The head of the 1 ← 0 band of ²⁴Mg¹²⁰Sn

For the ³Σ⁻ state of ²⁴Mg¹²⁰Sn, with electron spin ignored, let ρ = r/(2.769 Å) > 0 be the scaled bond length and z = 1 − 1/ρ. At rotational quantum number J, in cm⁻¹,

H_J = 0.11(−d²/dρ² + J(J + 1)/ρ²) + V, V = 111400z² − 168000z³ − 222000z⁴ − 619000z⁵ + 5600000z⁶.

The constant B = 0.11 belongs to the reduced mass 19.987 u. V was fitted to CCSD(T)/def2-TZVPP energies from 2.48 to 3.34 Å (rms error 2 cm⁻¹ about its unrounded minimum) and made to keep a single well outside that range; the rounded numbers define H_J.

Its eigenvalues are E(v, J), v = 0, 1, …. The R branch has lines R(J) = E(1, J + 1) − E(0, J). Find a J at which they stop rising and turn back, and prove it. All claims are about this model, not about experiment.

Bounds, including derived ones, are rounded outwards (lower ones down, upper ones up). Widths come from the rounded bounds, not all of which are printed.

An uncertified grid solution has rotational constants B₀ = 0.1095837 and B₁ = 0.1087361. With m = J + 1 the lines are then near 218.13 + 0.2183198m − 0.0008476m², highest at J ≈ 127.8. The centrifugal term −4Dm³, with D = 0.11²/111400 = 1.09×10⁻⁷, moves this to 117.0, and the grid's own lines peak at J = 111. A proof needs opposite signs for

R(111) − R(110) = E(1, 112) − E(1, 111) − E(0, 111) + E(0, 110),
R(112) − R(111) = E(1, 113) − E(1, 112) − E(0, 112) + E(0, 111).

Upper bounds alone decide neither. Sharp lower bounds up to v = 1 need a rough one on v = 2. Sturm's theorem gives V ≥ 64400(z + 0.006)² − 6 on z < 1. This Kratzer potential has the exact levels 64400·1.006²·(1 − g/n²) − 6, with g = 64400/0.11 = 585454.545 and n = v + ½ + √(g + (J + ½)²). Hence E(2, 110) ≥ 1736.4 (n = 775.587832), E(2, 111) ≥ 1759.9 (n = 775.731398), E(2, 112) ≥ 1783.5 (n = 775.876232) and E(2, 113) ≥ 1807.4 (n = 776.022330).

At J = 112, the 2 functions ρ^(966.8 + k) exp(−950ρ), k = 0, 1, have Ritz values θ = 1479.489, 1686.693, rounded up. The residuals (H − θᵢ)φᵢ of the Ritz vectors have the Gram matrix

G ≈ [26.832, −12.329; −12.329, 102.59].

The distances to 1783.5 are d = 304.01, 96.807. Lehmann's lower bounds are the eigenvalues of the matrix form of Temple's formula,

θᵢδᵢⱼ − Gᵢⱼ/√(dᵢdⱼ) ≈ [1479.400, 0.072; 0.072, 1685.633],

namely E(0, 112) ≥ 1479.400 and E(1, 112) ≥ 1685.633.

The table's first two rows take their upper bounds from ρ^966.8 to ρ^967.8, times exp(−950ρ), and each later row adds one power at either end. Widths of enclosures are relative to 2B = 0.22, the spacing of lines near the band's origin. Bounds that are not printed are kept to 7 decimals. Lehmann's times leave out optimizing the Kratzer potential and the exponents.

lower bounds | width of E(0, 112) | width of E(1, 112) | R(111) − R(110) | R(112) − R(111) | time
Kratzer | 10900% | 30400% | [−91, 91] | [−91, 91] | 200 ms
Lehmann, 2 functions | 40% | 482% | [−1.2, 1.2] | [−1.2, 1.2] | 30 ms
Lehmann, 4 functions | 0.18% | 456% | [−1.1, 1.1] | [−1.1, 1.1] | 30 ms
Lehmann, 6 functions | 0.039% | 0.85% | [−0.0012, 0.0028] | [−0.0036, 0.0004] | 30 ms
Lehmann, 8 functions | 9.1×10⁻⁵% | 0.063% | [0.00064, 0.00091] | [−0.00173, −0.00143] | 30 ms
Lehmann, 10 functions | 4.5×10⁻⁵% | 0.0013% | [0.0007790, 0.0007849] | [−0.0015748, −0.0015686] | 40 ms
Lehmann, 12 functions | 4.5×10⁻⁵% | 9.1×10⁻⁵% | [0.0007818, 0.0007824] | [−0.0015719, −0.0015714] | 50 ms

Both signs are first decided with 8 functions. The last row gives

J | E(0, J) | E(1, J + 1) | R(J)
110 | [1431.8007560, 1431.8007561] | [1662.8059942, 1662.8059944] | [231.0052381, 231.0052384]
111 | [1455.5223664, 1455.5223665] | [1686.5283867, 1686.5283869] | [231.0060202, 231.0060205]
112 | [1479.4464731, 1479.4464732] | [1710.4509218, 1710.4509219] | [231.0044486, 231.0044488]

So the R branch of ²⁴Mg¹²⁰Sn turns back at J = 111, about 12.9 cm⁻¹ above the band's origin. The rigid estimate 127.8 is 17 lines too late, and the corrected one, 117.0, is 6 lines too late.

Gaps and ratios use the printed bounds unless stated. Intermediate decimals and uncertified values are each rounded from full precision, but the formula for the lines and both estimates of J use the printed constants.